Whole electrons as constraints: singlet SbH₂⁺ as the Sb–H1 bond stretches, (6e, 6o)

The model geometry, chosen for the singlet, is C2v, with these bond lengths in Å: each Sb–H 1.72. Angle: H1–Sb–H2 90°. From there Sb–H1 is set to r = 1.72, 3.4, 4.3 and 5.5 Å, the pieces moving rigidly. At each point H is the Coulomb Hamiltonian of 6 electrons in the 6 active orbitals of a ¹A′ CASSCF/def2-SVP (core potential on Sb) solution, with 9 inner orbitals (6 a′, 3 a″) kept full. This finite model is defined by its integrals in double precision, and its lower bounds say nothing about the continuum.

The active orbitals are rotated to diagonalize their Löwdin population on one side of the bond, A (Sb and H2), assigned to A if that exceeds ½, and made natural within each side. At 5.5 Å, A has orbitals 1, 2, 3, 4 and 5 of these (Cs labels):
1 (a′): σ(Sb–H2); Sb 5s 59%, H2 1s 29%
2 (a′): mixed; Sb 5p 45%, Sb 5s 33%
3 (a′): Sb 5p
4 (a″): Sb 5pπ
5 (a′): σ*(Sb–H2); H2 1s 48%, Sb 5p 43%
6 (a′): H1 1s

E(r) is H's lowest singlet eigenvalue, in millihartree (mEh) from −240.144 hartree, and the stretching energy is E(5.5 Å) − E(1.72 Å). Do the density-matrix lower bounds share out fractions of an electron, and what does it buy to forbid that?

Energy bounds are rounded outwards (lower ones down, upper ones up). The gaps and percentages that follow come from the printed numbers.

⟨H⟩ is linear in the one- and two-electron density matrices (the moments), so its minimum under conditions that every state obeys is a lower bound, here certified in interval arithmetic. The minimizing moments are called the optimum. With annihilators a, occupations n = a†a and their total N, ⟨B†B⟩ ≥ 0 for any linear combination B of monomials aa (D), a†a† (Q) or a†a (G). For aaa (T1) or a†aa (T2), the three-electron terms cancel in ⟨B†B + BB†⟩ ≥ 0. The moments are spin-invariant, and obey the sum rules ⟨X(N − 6)⟩ = ⟨XS_z⟩ = 0 for X = 1 or a†a.

A count K, meaning a sum of occupations with integer coefficients, has integer eigenvalues, so ⟨(K − j)(K − j − 1)⟩ ≥ 0 for every whole j. This cut is linear in the moments. It says that if ⟨K⟩ has the fractional part f, then K's variance is at least f(1 − f), where G only asks for 0.

Full CI gives a numerically exact trial state Ψ, and a stretching energy of 95.618 mEh. Each lower bound below is followed by its gap to the trial energy, as a share of that. N_A counts the active electrons on A, and is listed by its mean and variance (rounded and uncertified).
r | E ≤ | N_A in Ψ | E ≥ by DQG | its N_A | E ≥ by DQG+T1+T2 | its N_A
1.72 Å | −0.409 | 4.998, 0.375 | −3.68 (3.4%) | 4.997, 0.371 | −0.428 (0.020%) | 4.998, 0.375
3.4 Å | 89.610 | 5.016, 0.036 | 84.36 (5.5%) | 5.015, 0.036 | 89.560 (0.052%) | 5.016, 0.036
4.3 Å | 94.692 | 5.002, 0.003 | 89.58 (5.3%) | 5.002, 0.004 | 94.645 (0.049%) | 5.002, 0.003
5.5 Å | 95.209 | 5.000, 0.000 | 90.14 (5.3%) | 5.000, 0.000 | 95.167 (0.044%) | 5.000, 0.000
At 5.5 Å neither optimum clearly breaks the cut for N_A, but other counts can still be too sharp.

At 5.5 Å, Ψ has the leading weights |221001⟩ 0.959, |201201⟩ 0.013, |201021⟩ 0.0085, |111201⟩ 0.0065 (digits are occupations), and the mean occupations 1.98, 1.94, 1.00, 0.04, 0.04, 1.00. The DQG optimum has 1.97, 1.94, 1.00, 0.05, 0.04, 1.00. A search over coefficients 0 and ±1 now adds, at first one at a time, cuts that are violated by over 0.001 (n with no arrow counts both spins). Each line describes the optimum under the cuts above it, only the first few are shown, and a sum marked ≈ was taken before rounding. From DQG, each line's cut is the best of up to six tried.

From DQG, where E ≥ 90.14:
K = n₄↑ + n₆↑ − n₄↓ has the mean 0.500 and the variance 0.237, below 0.500×0.500 = 0.250 (in Ψ, 0.500 and 0.250). Imposing ⟨K(K − 1)⟩ ≥ 0 gives E ≥ 90.20, with 1.2% of the gap closed.
K = n₁ + n₂↑ + n₄↑ + n₅↑ − n₆ has the mean 1.9829 and the variance 0.0138, below 0.9829×0.0171 = 0.0168 (in Ψ, 1.9877 and 0.0124). Imposing ⟨(K − 1)(K − 2)⟩ ≥ 0 gives E ≥ 90.22, with 1.6% of the gap closed so far.
K = n₁↑ + n₂↑ + n₄↑ + n₅↓ + n₆↑ − n₁↓ − n₂↓ − n₄↓ − n₅↑ has the mean 0.4999 and the variance 0.2459, below 0.4999×0.5001 = 0.2500 (in Ψ, 0.5000 and 0.2533). Imposing ⟨K(K − 1)⟩ ≥ 0 gives E ≥ 90.24, with 2.0% of the gap closed so far.
K = n₁↑ + n₂↑ + n₅↓ − n₂↓ − n₅↑ has the mean 0.9835 and the variance 0.0140, below 0.9835×0.0165 = 0.0162 (in Ψ, 0.9876 and 0.0140). Imposing ⟨K(K − 1)⟩ ≥ 0 gives E ≥ 90.27, with 2.6% of the gap closed so far.

At 3.4 Å, the orbitals are 1 [σ(Sb–H2), a′], 2 [on Sb, a′], 3 [Sb 5p, a′], 4 [Sb 5pπ, a″], 5 [σ*(Sb–H2), a′] and 6 [H1 1s, a′], with the first 5 on A. Ψ has the leading weights |221001⟩ 0.924, |222000⟩ 0.025, |201201⟩ 0.013, |220002⟩ 0.0092, and the mean occupations 1.98, 1.94, 1.02, 0.04, 0.04, 0.98. The DQG optimum has 1.97, 1.94, 1.02, 0.05, 0.04, 0.99.

From DQG, where E ≥ 84.36:
K = n₄↑ + n₅↓ + n₆↑ − n₄↓ − n₅↑ has the mean 0.4926 and the variance 0.2445, below 0.4926×0.5074 = 0.2499 (in Ψ, 0.4921 and 0.2538). Imposing ⟨K(K − 1)⟩ ≥ 0 gives E ≥ 84.40, with 0.8% of the gap closed.
K = n₁↑ + n₂↑ − n₂↓ has the mean 0.9833 and the variance 0.0152, below 0.9833×0.0167 = 0.0164 (in Ψ, 0.9875 and 0.0129). Imposing ⟨K(K − 1)⟩ ≥ 0 gains next to nothing.
K = n₃↑ + n₅↑ − n₅↓ has the mean 0.5083 and the variance 0.2485, below 0.5083×0.4917 = 0.2499 (in Ψ, 0.5081 and 0.2507). Imposing ⟨K(K − 1)⟩ ≥ 0 gives E ≥ 84.44, with 1.5% of the gap closed so far.

The lower bounds after up to 25 such cuts each (at most 12 a round), with the share of each gap that the cut for N_A alone closes, and that all of them close (– if the search found none violated by over 0.001 at the start, or there was no gap):
r | DQG and cuts | N_A alone | all cuts | DQG+T1+T2 and cuts | N_A alone | all cuts
1.72 Å | −3.68 (3.4%) | – | – | −0.428 (0.020%) | – | –
3.4 Å | 84.46 (5.4%) | – | 1.9% | 89.560 (0.052%) | – | –
4.3 Å | 89.81 (5.1%) | – | 4.5% | 94.645 (0.049%) | – | –
5.5 Å | 90.39 (5.0%) | – | 4.9% | 95.167 (0.044%) | – | –

At 5.5 Å, DQG with cuts (6.8 s, the whole search included) is still looser than DQG+T1+T2 without (1.3 s). In this orbital space the stretching energy is at least 90.14 − (−0.409) = 90.549 mEh by DQG, and at least 95.167 − (−0.409) = 95.576 by DQG+T1+T2.